Temple and Lehmann bounds for a string-breaking potential for bottom–charm mesons in the s wave

In the continuum in three dimensions, H = −0.4∇² + V(r), in GeV and GeV⁻¹, for a reduced mass of 1.25, with V(r) = −0.5/r + 2(1 − e^(−0.1r)). Bound the lowest level E with ℓ = 0, using N-term polynomials in r times r e^(−r) or in r² times r e^(−0.3r²) as reduced radial functions. Errors are relative to the binding energy below V(∞) = 2.

Bounds are rounded outwards (lower ones down, upper ones up), and Temple's parameter ρ is rounded down. Errors and the gap come from the printed numbers.

Temple's bound, E ≥ ⟨H⟩ − σ²/(ρ − ⟨H⟩) with σ² = ⟨H²⟩ − ⟨H⟩², follows from (H − E)(H − ρ) ≥ 0. It needs a ρ above ⟨H⟩ and no higher than the rest of this sector's spectrum. Interval arithmetic shows V ≥ 0.7916 − 1.376/r. That Coulomb potential, a constant plus 0.4[−b/r] with b = 3.44, adds 0.4[−b²/(2n + 2)²] to that constant for n nodes. It therefore has its second level at 0.7916 + 0.4[−(3.44/4)²] ≈ 0.4958, so take ρ = 0.49. For reference, node counting gives 0.16230912 < E < 0.16230913. The tables give the N-term Ritz upper bound, that state's variance and Temple bound, and Lehmann's lower bound. Brackets give errors from the middle of the node count's interval.

For u = r e^(−r), Hu/u = 0.3/r + 1.6 − 2e^(−0.1r). ⟨1/r⟩ = 1 and ⟨e^(−0.1r)⟩ = 8000/9261 ≈ 0.8638376, so ⟨H⟩ ≈ 0.172325. The square is 0.09/r² + 0.96/r + 2.56 − 1.2e^(−0.1r)/r − 6.4e^(−0.1r) + 4e^(−0.2r), so ⟨H²⟩ ≈ 0.180000 + 0.960000 + 2.560000 − 1.088435 − 5.528561 + 3.005259 ≈ 0.088263 and σ² ≈ 0.05857. Temple subtracts 0.05857/0.3177 ≈ 0.1844.
With u normalized and ru added, the matrices of 1, H and H² are S ≈ [[1, 1.5], [1.5, 3]], H ≈ [[0.172325, 0.231893], [0.231893, 0.948843]] and G ≈ [[0.0882632, −0.117361], [−0.117361, 0.871797]]. From the unrounded entries, Ritz's equation is λ² − 1.02685λ + 0.146313 ≈ 0. Lehmann's bound, the best Temple bound in the span, is the root below ρ of det(G − ρH − λ(H − ρS)), here λ² − 4.15343λ + 0.591603 ≈ 0.
N | Ritz | its σ² | its Temple bound | Lehmann
1 | 0.173 (0.58%) | 0.0586 | −0.02 (9.9%) | −0.02 (9.9%)
2 | 0.1710 (0.47%) | 0.0368 | 0.05 (6.1%) | 0.147 (0.83%)
3 | 0.16292 (0.033%) | 0.001021 | 0.1597 (0.14%) | 0.1612 (0.060%)
4 | 0.162363 (0.0029%) | 0.000959 | 0.1594 (0.16%) | 0.16169 (0.034%)
6 | 0.1623135 (0.00024%) | 0.0000283 | 0.162227 (0.0045%) | 0.162290 (0.0010%)
8 | 0.16230925 (6.8×10⁻⁶%) | 3.70×10⁻⁶ | 0.162297 (0.00066%) | 0.1623074 (0.000094%)
At N = 8 (80 ms), the Ritz state's innermost 1% of probability carries 86% of σ², and its outermost 1% carries 2%. The node count's ρ = 0.673 would take Lehmann's bound to 0.16230828 (0.000046%).

For u = r e^(−0.3r²), Hu/u = −0.5/r + 2.72 − 0.144r² − 2e^(−0.1r). ⟨1/r⟩ = 0.4√15/√π ≈ 0.874039, ⟨r²⟩ = 5/2 = 2.5 and ⟨e^(−0.1r)⟩ ≈ 0.866059, so ⟨H⟩ ≈ 0.190863. The square is 0.25/r² − 2.72/r + 7.3984 + 0.144r − 0.78336r² + 0.020736r⁴ + 2e^(−0.1r)/r − 10.88e^(−0.1r) + 0.576r²e^(−0.1r) + 4e^(−0.2r), so ⟨H²⟩ ≈ 0.300000 − 2.377385 + 7.398400 + 0.209769 − 1.958400 + 0.216000 + 1.561850 − 9.422722 + 1.188115 + 3.011256 ≈ 0.12688 and σ² ≈ 0.09045. Temple subtracts 0.09045/0.2991 ≈ 0.3024.
Adding r²u gives S ≈ [[1, 2.5], [2.5, 10.4167]], H ≈ [[0.190863, 0.446234], [0.446234, 4.62062]] and G ≈ [[0.126883, 0.165688], [0.165688, 3.8416]]. From the unrounded entries, Ritz's equation is λ² − 1.05062λ + 0.163867 ≈ 0. Lehmann's is λ² − 1.23535λ − 0.107879 ≈ 0.
N | Ritz | its σ² | its Temple bound | Lehmann
1 | 0.191 (1.6%) | 0.0905 | −0.12 (15%) | −0.12 (15%)
2 | 0.191 (1.6%) | 0.0876 | −0.11 (15%) | −0.09 (14%)
3 | 0.1718 (0.52%) | 0.0717 | −0.06 (12%) | 0.0002 (8.8%)
4 | 0.1709 (0.47%) | 0.0717 | −0.06 (12%) | 0.001 (8.8%)
6 | 0.1670 (0.26%) | 0.0650 | −0.04 (11%) | 0.02 (7.7%)
8 | 0.1655 (0.17%) | 0.06017 | −0.02 (9.9%) | 0.03 (7.2%)
At N = 8 (1.9 s), the Ritz state's innermost 1% of probability carries 83% of σ², and its outermost 1% carries 1%.

With ρ = 0.49, the tables give at best 0.1623074 ≤ E ≤ 0.16230925, a gap of 0.00010%.